An entropy bound for a polygonal well

(a) A particle in the plane has H = −∇² + N (ħ²/2m = 1), where N = max[|y − 3x|, |−2x − 3y|]. Enclose its lowest energy E₀.
(b) As in (a), with N = max[|y − 4x|, |−2x − 3y|].

Bounds are rounded outwards (lower ones down, upper ones up). Percentage gaps come from the rounded numbers as printed.

(a) Cut the polygon N ≤ 1 into triangles from the origin, which come in opposite pairs. Half of the polygon's sides are
  y − 3x = 1 from (−2/11, 5/11) to (−4/11, −1/11): area 1/11, |∇N|² = 10
  −2x − 3y = 1 from (−4/11, −1/11) to (2/11, −5/11): area 1/11, |∇N|² = 13
So its area is A = 2(1/11 + 1/11) = 4/11, and |∇N|² has the mean μ = 2(10/11 + 13/11)/(4/11) = 23/2.

The logarithmic Sobolev inequality and Gibbs's principle give βE₀ ≥ 2 + ln(πβ/Z) for every β > 0, where Z = ∫exp(−βN) = 2A/β². The best β makes the right side 3. The logarithmic Sobolev bound is E₀ ≥ 3(π/(2eA))^(1/3) = 3(11π/(8e))^(1/3) > 3.50.

The state exp(−aN²/2) has the energy μa + √(π/(4a)). The best width of the trial state gives E₀ ≤ 3(πμ/16)^(1/3) = 3(23π/32)^(1/3) < 3.94.

So 3.50 ≤ E₀ ≤ 3.94, a gap of 11% of the upper bound. A grid gives about 3.62 (uncertified).

(b) Half of the polygon's sides are
  y − 4x = 1 from (−1/7, 3/7) to (−2/7, −1/7): area 1/14, |∇N|² = 17
  −2x − 3y = 1 from (−2/7, −1/7) to (1/7, −3/7): area 1/14, |∇N|² = 13
So its area is A = 2(1/14 + 1/14) = 2/7, and |∇N|² has the mean μ = 2(17/14 + 13/14)/(2/7) = 15.

The logarithmic Sobolev bound is E₀ ≥ 3(π/(2eA))^(1/3) = 3(7π/(4e))^(1/3) > 3.79.

The best width of the trial state gives E₀ ≤ 3(πμ/16)^(1/3) = 3(15π/16)^(1/3) < 4.31.

So 3.79 ≤ E₀ ≤ 4.31, a gap of 12% of the upper bound. A grid gives about 3.93 (uncertified).